Delsarte–Yudin and Cohn–Woo three-point bounds for 25 axes on ℝP⁴ with the Riesz repulsion 1/r^(3/2)

N = 25 undirected axes in ℝ⁵ act as classical particles. Two at an angle θ have the distance r = sin θ. The energy E sums 1/r^(3/2) over all 300 pairs, and E₀ is its minimum.

Bounds are rounded outwards (lower ones down, upper ones up). The percentages that pairs and triples leave or close come from the printed bounds.

With t = cos²θ, a pair has f(t) = 1/(1 − t)^(3/4). The zonal polynomials of ℝP⁴ are P₁ = (5t − 1)/4, P₂ = (21t² − 14t + 1)/8, P₃ = (429t³ − 495t² + 135t − 5)/64, P₄ = (2431t⁴ − 4004t³ + 2002t² − 308t + 7)/128, … By the addition theorem, each structure factor S_k = 1 + (2/25) Σ_pairs P_k(t) is a sum of squares. For h = Σ c_k P_k,
E = 312.5 c₀ − 12.5 h(1) + Σ_pairs (f − h) + 12.5 Σ_(k≥1) c_k S_k,
so E₀ ≥ 312.5 c₀ − 12.5 h(1) if h ≤ f and c₁, c₂, … ≥ 0.

Where should h touch f? The uniform moments are ⟨t^j⟩ = 1/5, 3/35, 1/21, … If S₁ to S_m vanished, a particle's 24 partners would have Σ t^j = 25⟨t^j⟩ − 1 = 4, 8/7, 4/21, … up to j = m. Rule m, the Gauss or Radau quadrature for these sums, puts w partners at each root t of a polynomial. As f's derivatives are nonnegative, its Hermite interpolant there is an h ≤ f. Each has c_k ≥ 0, and proves E₀ ≥ 12.5 Σ w f. The last column is the rule's own 1 + Σ w P_(m+1)(t), which no real configuration can make negative. All entries are calculated from the unrounded t and w.
m | polynomial | t (w) | f(t) | lower bound | S_(m+1)
1 | 6t − 1 | 1/6 (24) | 1.147 | 343.95 | −1.3
2 | t(7t − 2) | 0 (10), 2/7 (14) | 1.000, 1.287 | 350.234 | 0.91
At m = 3, 21t² − 1 has a root outside (0, 1). Rule 2 has S₄ = 2.1, S₅ = −0.14, S₆ = 1.5, S₇ = 1.1, S₈ = 0.86. Imposing S_k ≥ 0 up to k = 14 gives 350.292.

For an explicit h of degree 2, round the nodes to 0, 0.3, 0.3 (doubled where h is tangent). Calculated unrounded and shown to 5 decimals, f's divided differences are
order 0: 1, 1.3067, 1.3067
order 1: 1.02234, 1.40004
order 2: 1.25899
h = 1 + 1.02234t + 1.25899t(t − 0.3)
= 1 + 0.64464t + 1.25899t²
= 1.23684 + 1.18718 P₁ + 0.47962 P₂.
Here f − h = t(t − 0.3)² f⁽³⁾(ξ)/6 ≥ 0, h(1) = 2.90364 and E₀ ≥ 350.21.

Could real particles follow rule 2? Call its shells A, B. The polynomials ℓ_a = Σ ℓ_ak P_k that are 1 on shell a and 0 on the others are 0.3 − 2.8 P₁, 0.7 + 2.8 P₁. Sums of their products would be uniform averages, so a pair in shell c, at t, would carry 25 Σ ℓ_ak ℓ_bk P_k(t)/n_k − ℓ_a(1)δ_bc − ℓ_b(1)δ_ac triangles with the other sides a and b, where n_k = 1, 14 counts harmonics. The table uses the unrounded t and ℓ.
ab on c | Gram determinant (best signs) | count
AA on A | 1 | 3.75
AB on A | 0.714 | 5.25
BB on A | 0.429 | 8.75
AA on B | 0.714 | 3.75
AB on B | 0.429 | 6.25
BB on B | 0.448 | 6.75
The counts aren't all integers.

For three distinct particles x, y, z let u = x·y, v = x·z, p = y·z − uv and q = (1 − u²)(1 − v²). The zonal polynomials of the azimuths about x become Q₀ = 1, Q₁ = p, Q₂ = (4p² − q)/3, Q₃ = 2p³ − pq, Q₄ = (16p⁴ − 12p²q + q²)/5, Q₅ = (16p⁵ − 16p³q + 3pq²)/3, … Averaged over triples, for i, j of the parity of k, M_k[i, j] = 23⟨u^i v^j Q_k⟩ + ⟨u^(i+j) (1 − u²)^k⟩ is positive semidefinite, by the same addition theorem, and the Gram determinant requires q ≥ p². A semidefinite program adds this up to total degree D, and interval arithmetic verifies its bound.
D | moments | nearest shells t (w) with w > 0.06, uncertified | lower bound | seconds
8 | 14 | 0.005 (10.4), 0.29 (13.6) | no gain | 0.3
12 | 33 | 0 (9.2), 0.08 (1.6), 0.29 (12.8), 0.36 (0.4) | 350.348 | 0.3
16 | 63 | 0.0002 (7.5), 0.05 (3.3), 0.18 (1.3), 0.3 (11.9) | 350.452 | 1.4
20 | 107 | 0.0001 (8.3), 0.06 (1.6), 0.13 (2.1), 0.3 (11.5), 0.37 (0.4) | 350.477 | 2.8
24 | 168 | 0.004 (9.3), 0.14 (3.1), 0.3 (11.6) | 350.478 | 34

The best of 1000 numerical descents has, numerically, 2 kinds of site (15 + 10). Its pairs lie at t = 0 (×105), 1/9 (×45), 1/4 (×60), 1/3 (×90), where f = 1.000, 1.092, 1.241, 1.355. Its verified energy gives 350.478 ≤ E₀ ≤ 350.591. Random positions average 393.31, so the correlation energy (the amount that the upper bound saves) is 42.72. Pairs alone leave 0.70% of the correlation energy. Triples close 0% of that at D = 8, 18.7% at D = 12, 53.5% at D = 16, 61.9% at D = 20 and 62.2% at D = 24, leaving 0.26%.

At D = 16 the gain over pairs (uncertified) falls to 87% without q ≥ p², 95% without M₀, 32% without M₁, 7% without M₂, 30% without M₃, 77% without M₄ and 63% without M₅. These tests don't cover the other constraints. At D = 24, S₁ to S₆ are 0.00015, 0.0036, 1.0, 1.9, 0.17, 1.3 in the relaxed optimum and 0, 0.0042, 1.0, 1.8, 0.25, 1.3 in the trial. No pair's slack can exceed the gap, so interval bounds on it show that a ground state has every r in [0.26, 0.34] or [0.44, 1].